Two-orbital bosons with pair exchange on the edge-centred triangular lattice at filling 2

Each site of the infinite edge-centred triangular lattice (a B site divides each bond of a triangular lattice of A sites) holds any number of bosons a and b, with n = n_a + n_b. An A site (1/4 of all) has 6 neighbours, and a B site has 2 neighbours.
H = −Σ_⟨ij⟩ K_ij + Σ u_i, with K_ij = a_i†a_j + b_i†b_j + h.c. and u = (11/4)n(n − 1) − ¼(a†² + b†²)(a² + b²).
Bound e, the lowest energy per site at mean density ⟨n⟩ = 2.

Bounds and percentage ranges are rounded outwards (lower ends down, upper ends up). Gaps and other percentages come from the printed numbers.

Anderson's bound writes H as a sum of overlapping cluster Hamiltonians h, each at least its lowest level. A chemical potential handles the density: replacing u by v = u − 5.6n shifts e by −11.2. Each h conserves N = Σ n, so small N can be diagonalized (levels at or near the minimum are rounded down, to certified floors). For the tail of large N, h is bounded by a sum of one-site floors, since ±K_ij ≤ n_i + n_j, and (a†² + b†²)(a² + b²) ≤ n² gives u ≥ −(11/4)n + (5/2)n².
A bond, from A to B, has h = −K₁₂ + (1/6)v₁ + ½v₂. For N = 0…6 the lowest levels are 0, −3.235, −5.262, −6.53, −7.2224, −7.214, −6.64. For whole n the floor is (5/12)n² − (287/120)n ≥ 1.1n − 7.3 on A and 1.25n² − 5.175n ≥ 1.1n − 7.575 on B, so h ≥ 1.1N − 14.875, which is at least −7.175 from N = 7 on. So e ≥ 11.2 + 3/2 × (−7.2224) ≥ 0.366.

Trial states bound e from above. The best Gutzwiller product of one-site states that was found has probabilities P(0), P(1), … ≈ 0.016, 0.167, 0.395, 0.308, 0.098, 0.015, 0.001, <0.001, … with a condensate amplitude of 1.46 on A, and 0.018, 0.283, 0.514, 0.168, 0.016, 0.001, <0.001, … with a condensate amplitude of 1.22 on B. From its unrounded amplitudes, on-site energy 6.691 and hopping −5.354 give e ≤ 1.337. Products of clusters of 2 and 1 sites, holding 1/6 of the bonds, give 1.319.

In the table, a cluster's bonds first have equal weights within a class, each with its share of its ends. Then each u, n and bond gets its own weight. The chemical potential is optimized for every entry. Sectors up to the listed N are certified one by one, on symmetric states, which hold the lowest level by Perron–Frobenius. Gaps from the reweighted bounds to 1.319 are relative to T = 5.36, the size of the hopping energy in the cluster product.
clusters | sites | N ≤ | states in the largest sector | e ≥ (equal) | e ≥ (reweighted) | gap | seconds
bonds | 2 | 18 | 1330 | 0.368 | 0.368 | 18% | 0.5
pairs of adjacent bonds | 3, 3 | 11 | 2240 | 0.668 | 0.759 | 10% | 1

Once averaged over the lattice's symmetries, a state has the same ⟨n⟩, ⟨u⟩ and ⟨K⟩ throughout each class, and reweighting exploits that. The optimum of the equally weighted pairs of adjacent bonds has these uncertified averages:
part | averages | its best share of the class's u or K
α: 1 A site of degree 2 | ⟨n⟩ = 2.32, ⟨u⟩ = 9.23 | 0.01
β: 2 B sites of degree 1 | ⟨n⟩ = 1.84, ⟨u⟩ = 4.85 | <0.01
2 bonds α–β | ⟨K⟩ = 3.71 | <0.01
γ: 1 B site of degree 2 | ⟨n⟩ = 1.89, ⟨u⟩ = 5.47 | 1.00
δ: 2 A sites of degree 1 | ⟨n⟩ = 2.48, ⟨u⟩ = 10.63 | 0.99
2 bonds γ–δ | ⟨K⟩ = 3.87 | 1.00
After reweighting, and leaving out any cluster whose bonds get almost no weight, ⟨u⟩ = 9.74 on A sites, ⟨u⟩ = 5.30 on B sites and ⟨K⟩ = 3.77 on bonds. Leaving the weights of n, of u or of the bonds unoptimized gives 0.688, 0.682 or 0.690. With all weights free, also making equivalent sites agree on every P(n) up to n = 5 adds nothing visible. Thus 0.759 ≤ e ≤ 1.319, and the Gutzwiller bound is too high by 0.33% to 11% of T.

With the hopping scaled by s, using reweighted pairs of adjacent bonds:
s | e ≥ | Gutzwiller e ≤
1/4 | 4.239 | 4.501
1/2 | 3.352 | 3.776
3/4 | 2.126 | 2.629
5/4 | −0.688 | −0.037
3/2 | −2.188 | −1.467
2 | −5.254 | −4.445
As e is concave in s, the true hopping energy at s = 1 is at least (−5.254 − 1.319)/1 = −6.573 and at most (1.319 − 3.352)/0.5 = −4.066.